N-representability conditions along a potential curve: starting from two C–H σ bonds of dimethylzinc with its C3–H9 bond stretched to 1.25 Å

We compare three geometries.
A. Dimethylzinc (C₂H₆Zn, SMILES C[Zn]C, with its heavy atoms numbered from the left), with its C3–H9 bond stretched from 1.09 to 1.25 Å. Bond lengths in Å: C3–H7 1.09.
B. Dimethylzinc, with its C3–H9 bond stretched from 1.09 to 1.80 Å. Bond lengths in Å: C3–H7 1.09.
C. Dimethylzinc, with its C3–H9 bond stretched from 1.09 to 2.15 Å. Bond lengths in Å: C3–H7 1.09.

We keep 4 electrons in 4 localized RHF/def2-SVP orbitals, and freeze the other 44. Filled in the mean field: 1 = σ(C3–H7), 2 = σ(C3–H9). Empty: 3 = σ*(C3–H9), 4 = σ*(C3–H7).

H = Σ h_pq E_pq + ½ Σ (pq|rs)(E_pq E_rs − δ_qr E_ps), where E_pq = a_p†a_q + b_p†b_q, and a and b annihilate up and down electrons. Our bounds are for this finite model, defined by these rounded integrals, with h_pq = h_qp, (pq|rs) = (qp|rs) = (rs|pq) and all others zero. Repulsion integrals under 8 were replaced by their mean field. All energies are in millihartree. H leaves out the nuclear repulsion and the frozen electrons' energy, which change with the geometry, so only the gaps can be compared between geometries. Each integral is given at A/B/C.
h11 = −2074/−2011/−1976, h22 = −1928/−1518/−1358, h33 = −1306/−1341/−1322, h44 = −1214/−1122/−1082, h12 = −133/−67/−42, h13 = −54/−43/−35, h14 = −148/−106/−95, h23 = −169/−185/−189, h24 = −52/−34/−31, h34 = −39/−41/−51
(11|11) = 685/695/698, (11|22) = 384/331/302, (11|33) = 408/395/393, (11|44) = 630/635/637, (22|22) = 620/476/427, (22|33) = 588/478/430, (22|44) = 394/330/299, (33|33) = 608/531/499, (33|44) = 421/399/393, (44|44) = 634/636/636
(12|12) = 16/14/13, (13|13) = 20/24/25, (14|14) = 150/151/151, (23|23) = 153/153/152, (24|24) = 17/11/9, (34|34) = 22/21/21
(11|12) = 16/0/0, (11|23) = 97/115/122, (11|24) = 26/22/21, (11|34) = 11/0/0, (22|12) = 23/20/16, (22|13) = 27/22/17, (22|14) = 81/57/48, (22|23) = −9/−27/−37, (22|24) = 8/0/0, (22|34) = 10/10/10, (33|12) = 17/16/13, (33|13) = 21/18/15, (33|14) = 96/88/87, (33|23) = 0/17/30, (44|12) = 11/0/0, (44|14) = 0/−8/−9, (44|23) = 105/118/123, (44|24) = 19/18/18
(12|13) = 16/18/18, (12|14) = 8/11/11, (12|24) = 14/9/0, (12|34) = 14/13/13, (13|24) = 13/12/11, (13|34) = 18/19/20, (14|23) = 40/41/40, (24|34) = 17/14/13

We want one set of conditions that bounds the energy E of the lowest singlet well at all three geometries. Which are needed where? The variational 2-RDM (two-electron reduced density matrix) lower bound, or bootstrap, is a semidefinite program. Its unknowns are the one- and two-body moments (expectation values), and it minimizes ⟨H⟩ under conditions that the true state meets. The moments that it finds, the minimizer, need not be those of any state. They can be taken real, and averaged over spin rotations. We start with the sum rules ⟨N⟩ = 4, ⟨E_pq N⟩ = 4⟨E_pq⟩ and ⟨S²⟩ = 0, and with ⟨O†O⟩ ≥ 0 for every O that removes two electrons (the P condition), adds two (Q) or moves one (G). At each step we try further conditions, going on to larger ones, up to a limit, if none gains much. We shortlist them by their results, and from that list keep the cheapest that lowers the largest gap at least two thirds as much as the best.

For orbital 1, say, α1 = a1†a1, β1 = b1†b1, α1′ = 1 − α1, n1 = E11, m1 = 2 − n1, S1 is its spin, and z1, s1 and d1 project on zero, single and double occupation. Numbers are computed in floating point unless they are called proved. Proved bounds are rounded outwards. Unproved energies and gains can be off by 1 in their last digit, as we round them so that they add up. Working uses the printed numbers, an expectation value given without working uses the unrounded moments, and a 0 may be a small number rounded.

The upper bounds come from trial states. Their main configurations are given as the number of electrons in each orbital, with their weights rounded down.
At A, the lowest singlet eigenvector is at −5228.228, with 2200 97.8%, 2020 1.2%, 0202 0.73%, 1111 0.13%.
At B, the lowest singlet eigenvector is at −4642.055, with 2200 94.0%, 2020 4.8%, 0202 0.69%, 1111 0.19%, 2110 0.09%, 0022 0.04%.
At C, the lowest singlet eigenvector is at −4423.088, with 2200 90.3%, 2020 8.1%, 0202 0.66%, 2110 0.49%, 1111 0.21%, 0022 0.06%.

Step 1. P, Q and G leave gaps of 1.142, 1.559 and 1.791.

We look at A. We show a few of the moments, rounded, in units of 10⁻⁴. We mostly pick ones that differ a lot from the trial state's, or that a test below depends on.
moment | meaning | trial state | minimizer
z2 | σ(C3–H9) empty | 128 | 136
m1m2 | holes in σ(C3–H7) times holes in σ(C3–H9) | 20 | 49
m2n4 | holes in σ(C3–H9) times electrons in σ*(C3–H7) | 21 | 49
n3n4 | electrons in σ*(C3–H9) times electrons in σ*(C3–H7) | 18 | 48
E21² | a pair from σ(C3–H7) to σ(C3–H9) | 32 | 59
E32² | a pair from σ(C3–H9) to σ*(C3–H9) | −2245 | −2299
E41² | a pair from σ(C3–H7) to σ*(C3–H7) | −1717 | −1784
Against the trial state, the minimizer changes the terms of H that move no electrons by +1.12. Among the others, it saves most on moving a pair from σ(C3–H7) to σ*(C3–H7) (−1.00), then a pair from σ(C3–H9) to σ*(C3–H9) (−0.83).
With K = n3 + n4 electrons excited, ⟨K(K − 1)⟩/⟨K⟩ would be 1 for double excitations alone. It is 1.02 in the trial state and 1.18 in the minimizer, whose excitations come in larger bunches.

To find the numbered tests, we scan thousands of simple inequalities at the minimizer, and pick a few that it breaks, favouring short ones with a large estimated gain.

Erdahl's T2 condition is ⟨O†O + OO†⟩ ≥ 0 for any sum O of products of a creator followed by two annihilators. The three-body terms cancel.
(1) This tests the amplitude for moving two electrons from σ(C3–H7) and σ*(C3–H9) to σ(C3–H9) and σ*(C3–H7) with the T2 operators u = b2†a2a3, v = b2†a1a4 and w = b1†a2a4, writing (u,v) for ⟨u†v + vu†⟩.
(u,u) = ⟨α2β2′α3 + α2′β2α3′⟩ = ⟨α2′ − α2′β2′ − α2′α3 + β2′α3⟩ = 140 − 136 − 140 + 136 = 0
(v,v) = ⟨α1β2′α4 + α1′β2α4′⟩ = ⟨α1′ − α1′β2′ − α1′α4 + β2′α4⟩ = 86 − 14 − 86 + 14 = 0
(w,w) = ⟨β1′α2α4 + β1α2′α4′⟩ = ⟨α2′ − β1′α2′ + β1′α4 − α2′α4⟩ = 140 − 14 + 83 − 11 = 198
(u,v) = ⟨a1†a4†a3a2⟩ = 0
(u,w) = ⟨−a4†b2†b1a3⟩ = 31
(v,w) = ⟨−a2†b2†b1a1⟩ = −30
For O = 4u − 3v − w, (O,O) = 16(0) + 9(0) + 198 − 24(0) − 8(31) + 6(−30) = −230, which is impossible. The trial state gives 26.8.

We look at B.
moment | meaning | trial state | minimizer
z2 | σ(C3–H9) empty | 490 | 504
m1m2 | holes in σ(C3–H7) times holes in σ(C3–H9) | 38 | 105
n3n4 | electrons in σ*(C3–H9) times electrons in σ*(C3–H7) | 38 | 105
E41² | a pair from σ(C3–H7) to σ*(C3–H7) | −1706 | −1787
E21E43 | electrons from σ(C3–H7) to σ(C3–H9) and from σ*(C3–H9) to σ*(C3–H7) | −248 | −338
Against the trial state, the minimizer changes the terms of H that move no electrons by +1.78. Among the others, it saves most on moving a pair from σ(C3–H7) to σ*(C3–H7) (−1.21), then two electrons from σ(C3–H7) and σ(C3–H9) to σ*(C3–H9) and σ*(C3–H7) (−1.10), then a pair from σ(C3–H9) to σ*(C3–H9) (−0.70).

(2) This tests the amplitude for moving two electrons from σ(C3–H7) and σ*(C3–H9) to σ(C3–H9) and σ*(C3–H7) with the T2 operators u = b2†a2a3, v = b2†a1a4 and w = b1†a2a4.
(u,u) = ⟨α2β2′α3 + α2′β2α3′⟩ = ⟨α2′ − α2′β2′ − α2′α3 + β2′α3⟩ = 512 − 504 − 512 + 504 = 0
(v,v) = ⟨α1β2′α4 + α1′β2α4′⟩ = ⟨α1′ − α1′β2′ − α1′α4 + β2′α4⟩ = 92 − 28 − 92 + 28 = 0
(w,w) = ⟨β1′α2α4 + β1α2′α4′⟩ = ⟨α2′ − β1′α2′ + β1′α4 − α2′α4⟩ = 512 − 28 + 86 − 24 = 546
(u,v) = ⟨a1†a4†a3a2⟩ = 0
(u,w) = ⟨−a4†b2†b1a3⟩ = 74
(v,w) = ⟨−a2†b2†b1a1⟩ = −46
For O = 6u − 3v − w, (O,O) = 36(0) + 9(0) + 546 − 36(0) − 12(74) + 6(−46) = −618, which is impossible. The trial state gives 95.

We look at C.
moment | meaning | trial state | minimizer
z1 | σ(C3–H7) empty | 75 | 91
z2 | σ(C3–H9) empty | 829 | 847
m1m2 | holes in σ(C3–H7) times holes in σ(C3–H9) | 53 | 140
n3n4 | electrons in σ*(C3–H9) times electrons in σ*(C3–H7) | 56 | 143
E41² | a pair from σ(C3–H7) to σ*(C3–H7) | −1706 | −1809
Against the trial state, the minimizer changes the terms of H that move no electrons by +2.13. Among the others, it saves most on moving a pair from σ(C3–H7) to σ*(C3–H7) (−1.55), then two electrons from σ(C3–H7) and σ(C3–H9) to σ*(C3–H9) and σ*(C3–H7) (−1.09), then a pair from σ(C3–H9) to σ*(C3–H9) (−0.75).

(3) The spin of σ*(C3–H9) can couple to σ(C3–H7) only while that holds one electron, and S1·S3 is −¾ in a singlet and ¼ in a triplet. So S1·S3 ≤ ¼ s1.
⟨¼ s1 − S1·S3⟩ = ¼(11) − 5 = −2.25, which is impossible. The trial state gives 2.

(4) This tests the amplitude for moving two electrons from σ(C3–H7) and σ*(C3–H9) to σ(C3–H9) and σ*(C3–H7) with the T2 operators u = b2†a2a3, v = b2†a1a4 and w = b1†a2a4.
(u,u) = ⟨α2β2′α3 + α2′β2α3′⟩ = ⟨α2′ − α2′β2′ − α2′α3 + β2′α3⟩ = 874 − 847 − 873 + 846 = 0
(v,v) = ⟨α1β2′α4 + α1′β2α4′⟩ = ⟨α1′ − α1′β2′ − α1′α4 + β2′α4⟩ = 96 − 37 − 96 + 37 = 0
(w,w) = ⟨β1′α2α4 + β1α2′α4′⟩ = ⟨α2′ − β1′α2′ + β1′α4 − α2′α4⟩ = 874 − 37 + 90 − 35 = 892
(u,v) = ⟨a1†a4†a3a2⟩ = 0
(u,w) = ⟨−a4†b2†b1a3⟩ = 104
(v,w) = ⟨−a2†b2†b1a1⟩ = −62
For O = 9u − 4v − w, (O,O) = 81(0) + 16(0) + 892 − 72(0) − 18(104) + 8(−62) = −1476, which is impossible. The trial state gives 192.

T1 is like T2, but for products of three annihilators. Braces limit O to some orbitals. Three sets in braces give the orbitals for each of O's three factors. Doublet or quartet limits O to that spin. We can ask that a few orbitals have a positive reduced density matrix, with only the electron numbers and spins that the other orbitals can complete. Its higher moments are new unknowns, shared with any other condition on those orbitals.
A condition's cost is its number of Lagrange multipliers: one for an equation or inequality, and r(r + 1)/2 for each spin block with r rows, which makes 424 for P, Q and G. Its gain is the rise in the bound when we add it and solve again.
To search for good orbitals for a type of condition, we estimate the gains of many choices at one geometry, solve with up to three of the most promising, and list the best at that geometry. Other candidates may just take the orbitals of a numbered test. In all we solve with 19 conditions, and list 12.
condition | cost | gain at A | gain at B | gain at C | largest gap
(1) alone | 1 | 0.719 | 0.551 | 0.332 | 1.459
(2) alone | 1 | 0.610 | 0.693 | 0.642 | 1.149
quartet T2 on {1,2} | 3 | 0.000 | 0.000 | 0.000 | 1.791
quartet T1 | 10 | 0.000 | 0.000 | 0.000 | 1.791
(3) for every choice of orbitals | 12 | 0.050 | 0.067 | 0.033 | 1.758
density matrix of {1,3} | 15 | 0.034 | 0.066 | 0.034 | 1.757
(1) for every choice of orbitals | 24 | 0.742 | 0.557 | 0.365 | 1.426
(2) for every choice of orbitals | 24 | 0.764 | 0.843 | 0.758 | 1.033
(4) for every choice of orbitals | 24 | 0.491 | 0.690 | 0.764 | 1.027
T1 on {1,2,3} | 37 | 0.278 | 0.400 | 0.438 | 1.353
quartet T2 on {1,2,3,4}†{1,3}{2,3} | 78 | 0.960 | 1.052 | 1.103 | 0.688
quartet T2 on {1,3}†{1,3,4}{2,3,4} | 78 | 0.822 | 1.032 | 1.256 | 0.535
We keep quartet T2 on {1,3}†{1,3,4}{2,3,4}, and the gaps become 0.320, 0.527 and 0.535.

Step 2. The largest gap is at C.
moment | meaning | trial state | minimizer
m1m2 | holes in σ(C3–H7) times holes in σ(C3–H9) | 53 | 84
m1n3 | holes in σ(C3–H7) times electrons in σ*(C3–H9) | 60 | 103
S2·S4 | spin correlation of σ(C3–H9) and σ*(C3–H7) | 4 | 8
E31E42 | electrons from σ(C3–H7) to σ*(C3–H9) and from σ(C3–H9) to σ*(C3–H7) | −225 | −328
E42E34 | electrons from σ(C3–H9) to σ*(C3–H7) and from σ*(C3–H7) to σ*(C3–H9) | 4 | −7

(5) This tests the amplitude for moving two electrons from σ(C3–H7) and σ*(C3–H9) to σ(C3–H9) and σ*(C3–H7) with the T2 operators u = b4†a3a4, v = b3†a2a3 and w = b4†a1a3.
(u,u) = ⟨α3α4β4′ + α3′α4′β4⟩ = ⟨β4 + α3α4 − α3β4 − α4β4⟩ = 88 + 15 − 28 − 75 = 0
(v,v) = ⟨α2α3β3′ + α2′α3′β3⟩ = ⟨α3 − α2′α3 + α2′β3 − α3β3⟩ = 872 − 863 + 833 − 832 = 10
(w,w) = ⟨α1α3β4′ + α1′α3′β4⟩ = ⟨α3 − α1′α3 + α1′β4 − α3β4⟩ = 872 − 24 + 79 − 28 = 899
(u,v) = ⟨a4†b3†b4a2⟩ = −1
(u,w) = ⟨−a4†a1α3 + a4†a1β4⟩ = −(−35) + 10 = 45
(v,w) = ⟨−a2†b4†b3a1⟩ = 85
For O = 8u + 7v − w, (O,O) = 64(0) + 49(10) + 899 + 112(−1) − 16(45) − 14(85) = −633, which is impossible. The trial state gives 209. Mixing in 633/842 ≈ 75% of the trial state would repair it, so alone it can close at most that much of the gap.

(6) W = 3 S3·S4 − 5 S2·S4 vanishes unless σ*(C3–H7) has an unpaired electron. If only orbital 3 has one too, W ≥ −9/4, and if only 2 has, W ≥ −5/4. If both have, W is −½ in the quartet and −3 or 4 in the doublets. So W ≥ −3 s4.
⟨3 s4 + 3 S3·S4 − 5 S2·S4⟩ = 3(27) + 3(−18) − 5(8) = −13, which is impossible. The trial state gives 15.1. So alone it can close at most 13/28.1 ≈ 46% of the gap.

We solve with 17 conditions, and list 9.
condition | cost | gain at A | gain at B | gain at C | largest gap
(6) alone | 1 | 0.049 | 0.011 | 0.007 | 0.528
(5) alone | 1 | 0.036 | 0.084 | 0.116 | 0.443
quartet T2 on {1,2} | 3 | 0.000 | 0.000 | 0.000 | 0.535
quartet T1 | 10 | 0.000 | 0.000 | 0.000 | 0.535
(6) for every choice of orbitals | 24 | 0.052 | 0.011 | 0.007 | 0.528
(5) for every choice of orbitals | 24 | 0.042 | 0.084 | 0.116 | 0.443
T2 on {1,2}†{3}{1,2} | 46 | 0.148 | 0.040 | 0.010 | 0.525
T2 on {3,4}†{2}{2,3,4} | 65 | 0.107 | 0.025 | 0.013 | 0.522
quartet T2 on {1,4}†{1,3,4}{2,3,4} | 78 | 0.203 | 0.291 | 0.285 | 0.250
We keep quartet T2 on {1,4}†{1,3,4}{2,3,4}, and the gaps become 0.117, 0.236 and 0.250.

Step 3. The largest gap is at C.
moment | meaning | trial state | minimizer
d3 | σ*(C3–H9) doubly occupied | 827 | 831
m2n4 | holes in σ(C3–H9) times electrons in σ*(C3–H7) | 61 | 49
n3n4 | electrons in σ*(C3–H9) times electrons in σ*(C3–H7) | 56 | 44
S3·S4 | spin correlation of σ*(C3–H9) and σ*(C3–H7) | −17 | −18
E41E32 | electrons from σ(C3–H7) to σ*(C3–H7) and from σ(C3–H9) to σ*(C3–H9) | −627 | −675

(7) This tests the amplitude for moving an electron from σ(C3–H9) to σ*(C3–H9) with the T2 operators u = b3†a3a4, v = b1†a1a4 and w = b2†a3a4.
(u,u) = ⟨α3β3′α4 + α3′β3α4′⟩ = ⟨β3 − α3β3 + α3α4 − β3α4⟩ = 867 − 831 + 5 − 17 = 24
(v,v) = ⟨α1β1′α4 + α1′β1α4′⟩ = ⟨α1′ − α1′β1′ − α1′α4 + β1′α4⟩ = 89 − 75 − 84 + 77 = 7
(w,w) = ⟨β2′α3α4 + β2α3′α4′⟩ = ⟨1 − β2′ − α3 − α4 + β2′α3 + β2′α4 + α3α4⟩ = 10000 − 867 − 867 − 89 + 834 + 14 + 5 = 9030
(u,v) = ⟨−a1†b3†b1a3⟩ = 3
(u,w) = ⟨b3†b2 − b3†b2α3 − b3†b2α4⟩ = 330 − (−144) − 1 = 473
(v,w) = ⟨−a3†b1†b2a1⟩ = 3
For O = 19u − 5v − w, (O,O) = 361(24) + 25(7) + 9030 − 190(3) − 38(473) + 10(3) = −645, which is impossible. The trial state gives 73.

We solve with 14 conditions, and list 7.
condition | cost | gain at A | gain at B | gain at C | largest gap
(7) alone | 1 | 0.000 | 0.000 | 0.073 | 0.236
quartet T1 | 10 | 0.000 | 0.000 | 0.000 | 0.250
T1 on {1,2,3} | 37 | 0.030 | 0.038 | 0.090 | 0.198
T2 on {1,2} | 39 | 0.000 | 0.000 | 0.000 | 0.250
quartet T2 on {2,3,4} | 45 | 0.019 | 0.032 | 0.082 | 0.204
T2 on {1,2}†{3}{1,2,3} | 65 | 0.032 | 0.017 | 0.008 | 0.242
quartet T2 on {1,2,3,4}†{2,4}{3,4} | 78 | 0.053 | 0.050 | 0.100 | 0.186
We keep T1 on {1,2,3}, and the gaps become 0.087, 0.198 and 0.160.

T2′ extends T2 by letting each of its two squares add its own single annihilators, on any of the same orbitals, to O.
The non-parallelity error, the largest gap less the smallest, has gone from 0.649 to 0.111. For comparison, P, Q and G would leave 0.047, 0.085 and 0.083 with all of T1 at a cost of 220, or 0.002, 0.003 and 0.001 with all of T2′ at a cost of 2928.

For the conditions that we kept, the Lagrange multipliers write H as a constant plus terms with nonnegative expectation values (a sum-of-squares certificate, too long to print). Rounding them and the trial states, checking in exact arithmetic and rounding the result outwards proves −5228.315 ≤ E(A) ≤ −5228.227, −4642.254 ≤ E(B) ≤ −4642.055 and −4423.248 ≤ E(C) ≤ −4423.087.
Evaluating the certificate in the trial state shows where the remaining gap at B is, rounded so as to add up: 0.020 in P, 0.012 in Q, 0.104 in G, 0.019 in quartet T2 on {1,3}†{1,3,4}{2,3,4}, 0.035 in quartet T2 on {1,4}†{1,3,4}{2,3,4} and 0.008 in T1 on {1,2,3}.